The best shape of cluster for the spinless t–V model on the cubic lattice of columnar dimers at n = 1/2

Spinless fermions move on an infinite three-dimensional lattice with sites A and B in each cell. Each cell's bonds, with the far end's cell offset in brackets, are of three types:
  α (dimers): A–B, with t = 1, V = 1
  β (between dimers): B–A(1,0,0), with t = 0.5, V = 0.5
  γ (between dimers): A–A(0,1,0), B–B(0,1,0), A–A(0,0,1), B–B(0,0,1), with t = 0.5, V = 0.5
Each site has six bonds.

  H = Σ_bonds [−t T_ij + V q_i q_j],

with T_ij = c†_i c_j + h.c. and q_i = n_i − ½. There are n = 1/2 fermions per site, or 1 per cell, and e is the ground-state energy per site.

Which of these clusters of seven sites gives the highest lower bound on e? Sites are named by position, so B100 is site B of cell (1,0,0).
  (a) B001 B002 B010 B011 A102 B102 A202
  (b) A010 B010 B011 B020 A100 A101 A111
  (c) A001 B001 B002 B010 A101 A110 A111
  (d) B010 A011 B011 B012 A101 A111 A121
  (e) B001 B010 A011 B011 B012 B021 A111
  (f) A000 B000 B001 B011 A100 B100 A110
  (g) A000 B000 A001 B001 A100 B100 A101
  (h) A000 B000 A001 B001 A010 B010 A101
  (i) A000 B000 A001 B001 A010 B010 A100

Bounds are rounded outwards (lower ones down, upper ones up). Gaps come from the printed numbers.

Averaging a ground state over the lattice's symmetries keeps its energy and gives equivalent terms equal means. All sites are equivalent. So if a cluster operator h has the same total coefficient, for each type of term, as one cell of H, then 2e = ⟨h⟩, which is at least the lowest level λ of h over all sectors of particle number. Particle–hole symmetry makes a chemical potential unnecessary. A cluster's means refer to the lowest state of h, or to a mixture if there are several. A cell has one α bond, one β bond and four γ bonds, so with the sites numbered as listed, equal weights are:
cluster | bonds | shape | weight of a bond (α, β, γ) | of a site
(a) | α 56, β 25 67, γ 12 14 34 | path | 1, 1/2, 4/3 | 2/7
(b) | α 12, β 37, γ 23 24 56 67 | tree | 1, 1, 1 | 2/7
(c) | α 12, β 25 46, γ 23 57 67 | tree | 1, 1/2, 4/3 | 2/7
(d) | α 23, β 36, γ 13 34 56 67 | tree | 1, 1, 1 | 2/7
(e) | α 34, β 47, γ 14 24 45 46 | star | 1, 1, 1 | 2/7
(f) | α 12 56, β 25, γ 23 34 57 | tree | 1/2, 1, 4/3 | 2/7
(g) | α 12 34 56, β 25 47, γ 13 24 57 | two 4-rings, one dangling site | 1/3, 1/2, 4/3 | 2/7
(h) | α 12 34 56, β 47, γ 13 15 24 26 | two 4-rings, one dangling site | 1/3, 1, 1 | 2/7
(i) | α 12 34 56, β 27, γ 13 15 24 26 | two 4-rings, one dangling site | 1/3, 1, 1 | 2/7

Upper bounds come from trial states. Uncorrelated sites, filled at random, have energy 0. A Hartree–Fock state in a doubled cell (densities that differ by up to 0.67 on equivalent sites) gives e ≤ −0.7481. Separate rods holding 2/3 of the bonds, in matrix-product states of bond dimension 50, give e ≤ −0.6557. A gap is the distance from a lower bound to −0.7481, relative to the energy 0.7481 gained over the uncorrelated sites.

N lists the particle numbers in one optimal mixture, with uncertified probabilities.
cluster | equal weights | optimized weights | gap | N | seconds
(a) | −1.5498 | −1.4904 | 99% | 3 (0.50), 4 (0.50) | <0.1
(b) | −1.3903 | −1.2286 | 64% | 2 (0.13), 3 (0.37), 4 (0.37), 5 (0.13) | <0.1
(c) | −1.4081 | −1.3022 | 74% | 2 (0.17), 3 (0.33), 4 (0.33), 5 (0.17) | <0.1
(d) | −1.1875 | −1.0697 | 43% | 2 (0.21), 3 (0.29), 4 (0.29), 5 (0.21) | <0.1
(e) | −0.9178 | −0.9178 | 23% | 1 (0.50), 6 (0.50) | <0.1
(f) | −1.3460 | −1.2968 | 73% | 3 (0.50), 4 (0.50) | 0.1
(g) | −1.2967 | −1.2606 | 69% | 3 (0.50), 4 (0.50) | 0.2
(h) | −1.1751 | −1.1213 | 50% | 3 (0.50), 4 (0.50) | 0.1
(i) | −1.1408 | −1.0308 | 38% | 3 (0.50), 4 (0.50) | <0.1

Cluster (e) is best either way. More bonds do not settle it: (g) has 8, against 6 in (e). Reweighting helps (b) most, by 0.1617.

The weights of (a) round to
  h = −T_56 − 0.3 T_25 − 0.2 T_67 − 0.59 T_12 − 1.25 T_14 − 0.16 T_34 + q_5 q_6 + 0.29 q_2 q_5 + 0.21 q_6 q_7 + 1.26 q_1 q_2 + 0.08 q_1 q_4 + 0.66 q_3 q_4.
With 0, 1, 2, … fermions the lowest levels are about 0.87, −1.11, −2.73, −2.981, −2.981, −2.73, −1.11, 0.87. The proved minimum gives e ≥ −2.9808/2 = −1.4904.

The weights of (i) round to
  h = −0.73 T_12 − 0.27(T_34 + T_56)/2 − 0.5 T_27 − 0.26(T_13 + T_15)/2 − 1.74(T_24 + T_26)/2 + 1.11 q_1 q_2 − 0.11(q_3 q_4 + q_5 q_6)/2 + 0.5 q_2 q_7 + 0.03(q_1 q_3 + q_1 q_5)/2 + 1.97(q_2 q_4 + q_2 q_6)/2.
The levels are about 0.87, −1.91, −1.98, −2.061, −2.061, −1.98, −1.91, 0.87. The proved minimum gives e ≥ −2.0615/2 ≥ −1.0308.

For (e) the weights round to
  h = −T_34 − 0.5 T_47 − 2(T_14 + T_24 + T_45 + T_46)/4 + q_3 q_4 + 0.5 q_4 q_7 + 2(q_1 q_4 + q_2 q_4 + q_4 q_5 + q_4 q_6)/4.
The levels are about 0.87, −1.835, −1.75, −1.70, −1.70, −1.75, −1.835, 0.87. The proved minimum gives e ≥ −1.8355/2 ≥ −0.9178.

The gap 0.1697 of (e) splits among the terms of H by the difference of their uncertified means:
term | coefficient per site | mean in the bound | in the best trial state | part of the gap
T_ij on α bonds | −0.5 | 0.641 | 0.534 | 0.054
T_ij on β bonds | −0.25 | 0.288 | 0.214 | 0.019
T_ij on γ bonds | −1 | 0.288 | 0.186 | 0.102
q_i q_j on α bonds | 0.5 | −0.177 | −0.182 | −0.003
q_i q_j on β bonds | 0.25 | −0.119 | −0.123 | −0.001
q_i q_j on γ bonds | 1 | −0.119 | −0.120 | −0.001

Two shapes can share H, each adding its own λ. Pairing (e) with (i) gives −0.9169 and with (h) −0.9175, and pairing it with (a), (b), (c), (d), (f) or (g) gains nothing at this precision.

Result: −0.9169 ≤ e ≤ −0.7481, a gap of 23%. The lower bound comes from pairing (e) with (i), by a separate certificate that is not shown.

With V tripled, the optimized bounds become (a) −2.0802, (b) −1.7651, (c) −1.8624, (d) −1.6521, (e) −1.5559, (f) −1.8176, (g) −1.8493, (h) −1.6504 and (i) −1.5765, so the lead is unchanged.